Lehmann's bounds on four ¹Σ⁺ levels of BHeH⁶⁺ (line, R = 1.5 bohr)

Two electrons move in the continuum around fixed nuclei: B, H and He lie on a line in that order, with spacing R, where R = 1.5. In atomic units Ĥ = h₁ + h₂ + 1/r₁₂, with h = −∇²/2 − 5/r_B − 1/r_H − 2/r_He. Energies omit the nuclear repulsion, 2/1.5 + 5/1.5 + 10/3 = 8. The point group is C∞v, of whose rotations about the z axis only multiples of 45° are used to sort the states. In the sector ¹Σ⁺ (totally symmetric), the levels are E₀ ≤ E₁ ≤ …, with each multiplet counted once. Enclose the lowest few together.

Energy bounds are rounded outwards (lower ones and ρ down, upper ones up), and certified gaps are rounded up. Heights above E₀ and their percentages come from the printed bounds.

The states of h below −1.98 are counted by the eigenvalues above 1 of its Birman–Schwinger kernel. Expanding that in 1518 Sturmians, with a bound on the rest, shows that eigenvalue number 19 is at most 0.955, so there are only 18: 8×σ + 4×π + δ. Gaussian orbitals |i⟩ approximate those, and 7×σ + 3×π + δ more allow for correlation. Bounds on their residuals prove h ≥ Σ eᵢ|i⟩⟨i| − 1.98(1 − P), where P projects on all 33. These are the main ones used below, with their radius about the centre of charge, their mean inverse distance from each kind of centre (which shows where they sit) and their e:

orbital | √⟨r²⟩ | ⟨1/r_B⟩ | ⟨1/r_H⟩ | ⟨1/r_He⟩ | e
1σ | 0.995 | 5.00 | 0.67 | 0.33 | −13.836
2σ | 1.02 | 1.02 | 1.32 | 0.58 | −5.140
3σ | 1.95 | 0.53 | 0.75 | 1.77 | −4.360
4σ | 1.8 | 1.29 | 0.48 | 0.28 | −4.153
5σ | 1.6 | 0.79 | 1.14 | 0.89 | −3.150
6σ | 2.2 | 0.57 | 0.61 | 0.44 | −2.587
7σ | 3.1 | 0.60 | 0.33 | 0.23 | −2.128

Without repulsion a configuration has its bare energy, the sum of its e. A state with an electron outside P is only known to lie above −13.836 − 1.98 = −15.816, a ceiling on every bound from these orbitals. Bazley's projection restores part of the repulsion: by Cauchy–Schwarz, 1/r₁₂ is at least the operator that is (Q r₁₂ Q)⁻¹ on a set Q of configurations and 0 elsewhere, so that replacement lowers every level.

Alone in Q, a configuration is lifted by 1/⟨r₁₂⟩, which is less than its true ⟨1/r₁₂⟩, while the others stay at their bare energies. The lowest few are:

sector | configuration | bare | ⟨r₁₂⟩ | bare + 1/⟨r₁₂⟩ | ⟨1/r₁₂⟩
¹Σ⁺ | (1σ)² | −13.836 − 13.836 = −27.672 | 0.4377 | −25.39 | 3.12
¹Σ⁺ | 1σ 2σ | −13.836 − 5.140 = −18.976 | 1.355 | −18.24 | 1.02
¹Σ⁺ | 1σ 3σ | −13.836 − 4.360 = −18.196 | 2.621 | −17.81 | 0.527
¹Σ⁺ | 1σ 4σ | −13.836 − 4.153 = −17.989 | 1.119 | −17.10 | 1.25
¹Σ⁺ | 1σ 5σ | −13.836 − 3.150 = −16.986 | 1.911 | −16.46 | 0.796
¹Σ⁺ | 1σ 6σ | −13.836 − 2.587 = −16.423 | 2.287 | −15.99 | 0.561
¹Σ⁺ | 1σ 7σ | −13.836 − 2.128 = −15.964 | 2.379 | −15.54 | 0.594

That projection supplies a ρ ≤ Eₙ. Take the lowest n Ritz functions ψ of K correlated Gaussians, with upper bounds λ and residuals r = (Ĥ − λ)ψ. If their matrix of (Ĥ − x)(Ĥ − ρ) has k negative eigenvalues, then at least k levels lie between x and ρ, so Eₙ₋ₖ > x. That is Lehmann's bound. Even with half its kinetic energy, h is certified to stay above −30. So with T the electrons' kinetic energy and any s > 0, Ĥ + c ≥ (T + s)/2 for c = 60 + s/2. Dividing the product by Ĥ + c gives a weighted bound, in which (ρ + c)μ takes the place of ‖r‖² when x is near λ, for a certified μ ≥ 2⟨r|(T + s)⁻¹|r⟩. For comparison, "one by one" estimates the gap from applying that to single functions from the top down, each taking as its ρ the better of the result for the level above and Bazley's bound on it.

¹Σ⁺ has 15·16/2 (σ⊗σ) + 7·8/2 (π⊗π) + 2·3/2 (δ⊗δ) = 151 configurations. With Q made from the lowest orbitals:

orbitals | size of Q | E₀ ≥ | E₁ ≥ | E₂ ≥ | E₃ ≥ | E₄ ≥
1 | 1 | −25.388 | −18.976 | −18.196 | −17.989 | −16.986
2 | 3 | −25.370 | −18.228 | −18.196 | −17.989 | −16.986
4 | 4 | −25.365 | −18.227 | −18.196 | −17.989 | −16.986
5 | 7 | −25.358 | −18.223 | −17.989 | −17.720 | −16.986
7 | 16 | −25.308 | −18.215 | −17.681 | −17.055 | −16.423
12 | 25 | −25.300 | −18.207 | −17.675 | −17.052 | −16.351
18 | 47 | −25.288 | −18.206 | −17.670 | −17.018 | −16.348
25 | 84 | −25.244 | −18.193 | −17.652 | −16.997 | −16.284
33 | 151 | −24.908 | −18.172 | −17.621 | −16.891 | −16.229

Take n = 4, ρ = −16.229, s = 20 and c = 70. In brackets is each Ritz value's gap to its weighted lower bound, with both rounded outwards:

K | λ₀ | λ₁ | λ₂ | λ₃ | seconds
8 | −24.225 (38.575) | −17.626 (28.897) | −16.965 (20.886) | −16.361 (13.473) | 0.5
16 | −24.654 (8.368) | −17.994 (9.506) | −17.412 (7.957) | −16.728 (7.753) | 1
32 | −24.689 (0.216) | −18.131 (2.147) | −17.562 (1.957) | −16.840 (2.057) | 2.1
64 | −24.701 (0.018) | −18.157 (0.196) | −17.597 (0.352) | −16.857 (0.436) | 5.3
128 | −24.7022 (0.0025) | −18.160 (0.019) | −17.601 (0.032) | −16.859 (0.039) | 15
256 | −24.70240 (0.00029) | −18.1608 (0.0026) | −17.6019 (0.0051) | −16.8598 (0.0056) | 49

At K = 256, the certified gaps compare with the estimates from the matrix's diagonal alone:

level | ‖r‖²/(ρ − λ) | unweighted gap | μ(ρ + c)/(ρ − λ) | weighted gap | one by one
E₀ | 5.89/8.47340 ≈ 0.70 | 0.92 | 4.48×10⁻⁵·53.771/8.47340 ≈ 0.00028 | 0.00029 | 0.00036
E₁ | 4.74/1.9318 ≈ 2.5 | 6.9 | 9.13×10⁻⁵·53.771/1.9318 ≈ 0.0025 | 0.0026 | 0.0087
E₂ | 5.11/1.3729 ≈ 3.7 | 3.8 | 0.000128·53.771/1.3729 ≈ 0.0050 | 0.0051 | 0.0092
E₃ | 5.29/0.6308 ≈ 8.4 | 3.8 | 6.38×10⁻⁵·53.771/0.6308 ≈ 0.0054 | 0.0056 | 0.0054

level | leading configurations (uncertified) | best enclosure | height above E₀
E₀ | (1σ)² 98% | [−24.70269, −24.70240] | —
E₁ | 1σ 2σ 75%, 1σ 3σ 23% | [−18.1634, −18.1608] | [6.53900, 6.54189] (±0.022%)
E₂ | 1σ 3σ 73%, 1σ 2σ 20% | [−17.6070, −17.6019] | [7.09540, 7.10079] (±0.038%)
E₃ | 1σ 4σ 93% | [−16.8654, −16.8598] | [7.83700, 7.84289] (±0.038%)